An electron around a charged core in a ring with a magnetic field: local-energy bounds

In effective atomic units, H = ½(−i∇ + A)² − 1/r acts in the 2D continuum region 0.5 < r < 2, with ψ = 0 on both walls. The vector potential A_φ = ½r describes a uniform field B = 1. States go as e^(imφ). Bound E, the second level with m = 0, from both sides. Levels are counted within that sector.

Bounds, including intermediate ones, are rounded outwards (lower ones down, upper ones up). Gaps and shortfalls come from the printed numbers.

Here ½(m/r + A_φ)² = 0.125r². Since −1/r + 0.125r² ≥ −63/32, and the second level without it is at least 8.66, E ≥ 6.691. The term 0.125r² is at least 0.03125. Removing the walls at r = 0.5 and 2 lowers every level, to the Coulomb level n = 3/2, so E ≥ −1²/(2·1.5²) + 0.03125 ≥ −0.1910. A share 0.48 of the kinetic energy holds −1/r above its level n = 1/2, −2/0.48. The other 0.52 sees the empty cavity, whose second level exceeds 8.66, so E ≥ 0.52·8.66 − 2/0.48 + 0.03125 ≥ 0.3677.

Put r = 0.5 + 1.5x and write the radial function as f(x). On 0 < x < 1,
  Hf = [−(64 + 192x)f″ − 192f′ − (567 − 81x − 243x² − 243x³)f]/(288 + 864x).
The boundary conditions are f(0) = 0 and f(1) = 0. Any such f with one simple node and a bounded local energy e = Hf/f is the second eigenfunction of H − e, with eigenvalue 0, so E lies between the extremes of e. The node is put at x = 1/2. For e to stay finite, f needs f″(0) = −3f′(0), f″(1) = −(3/4)f′(1) and f″(1/2) = −(6/5)f′(1/2).

The simplest choice is f = 206x − 309x² − 1088x³ + 2499x⁴ − 1632x⁵ + 324x⁶ = x(1 − x)(1 − 2x)(206 + 309x − 573x² + 162x³). Then e = (179434 + 589209x − 239922x² − 4374x³ − 17010x⁴ − 33291x⁵ + 13122x⁶)/(19776 + 88992x + 33984x² − 149472x³ + 46656x⁴), which is least near x = 0.42 and greatest at x = 1, so 7.16 ≤ E ≤ 1903/156.

Degree 7 allows:
  f = x(1 − x)(1 − 2x)(82 + 123x − 129x² − 144x³ + 108x⁴) = 82x − 123x² − 334x³ + 489x⁴ + 282x⁵ − 612x⁶ + 216x⁷,
  f′ = 82 − 246x − 1002x² + 1956x³ + 1410x⁴ − 3672x⁵ + 1512x⁶,
  f″ = −246 − 2004x + 5868x² + 5640x³ − 18360x⁴ + 9072x⁵,
  (288 + 864x)·Hf = 176226x + 277983x² − 1663827x³ − 492840x⁴ + 3418200x⁵ − 1624617x⁶ + 15309x⁷ − 62694x⁸ − 96228x⁹ + 52488x¹⁰,
  e = (58742 + 268887x + 134568x² − 298350x³ − 24786x⁴ − 19197x⁵ − 2916x⁶ + 8748x⁷)/(7872 + 35424x + 23040x² − 50976x³ − 31104x⁴ + 31104x⁵).
Expand both polynomials in x^j(1 − x)^(7 − j):
j | numerator | denominator | ratio
0 | 58742 | 7872 | 7.46
1 | 680081 | 90528 | 7.51
2 | 2981472 | 400896 | 7.44
3 | 6463765 | 871104 | 7.42
4 | 7561204 | 979392 | 7.72
5 | 4728912 | 559008 | 8.46
6 | 1388288 | 147840 | 9.39
7 | 125696 | 15360 | 8.18
The denominators are positive, so f has no other zero and e is a weighted mean of the ratios. Rows 3 and 6, rounded outwards, prove 7.42 ≤ E ≤ 9.40. Subdivision sharpens that to 7.46 ≤ E ≤ 8.72, with e least at x = 0.

The next level in the sector is Δ ≈ 10.9 higher. Polynomials that share a numerical solution's node, near x = 0.4868, are fitted to flatten e about its energy. Checked exactly, they give:
degree | lower | upper | gap/Δ | seconds
8 | 7.89 | 8.05 | 0.015 | 0.01
10 | 7.9823 | 7.9836 | 1.2e-4 | 0.02
12 | 7.98289 | 7.98344 | 5.0e-5 | 0.03
14 | 7.983138 | 7.983198 | 5.5e-6 | 0.04
17 | 7.9831674 | 7.9831701 | 2.5e-7 | 0.05

At E ≈ 7.983 the eigenfunction's series begins x − 1.5x² − 4.46x³ + 6.77x⁴ + 1.93x⁵, and f/82 begins x − 1.5x² − 4.07x³ + 5.96x⁴ + 3.44x⁵. The printed f of degree 7 has ⟨r⟩ ≈ 1.247, against 1.257 for the eigenfunction (both uncertified). Its bounds are 0.12 Δ apart, while its mean energy is only 6.4e-4 Δ below E (from unrounded values). With the node held at 1/2, the fit of degree 17 gives only 7.3 ≤ E ≤ 8.7, a gap of 0.13 Δ. The comparison bounds fall short of the best upper bound by 0.12 Δ (potential's minimum), 0.75 Δ (free atom) and 0.70 Δ (shared kinetic energy).

Local-energy bounds on the lowest level at five values of m:
m | lower | upper
1 | 2.333 | 2.334
0 | 1.444 | 1.445
−1 | 1.333 | 1.334
−2 | 1.941 | 1.942
−3 | 3.122 | 3.123
So E lies above the lowest levels of m = 1, 0, −1, −2 and −3.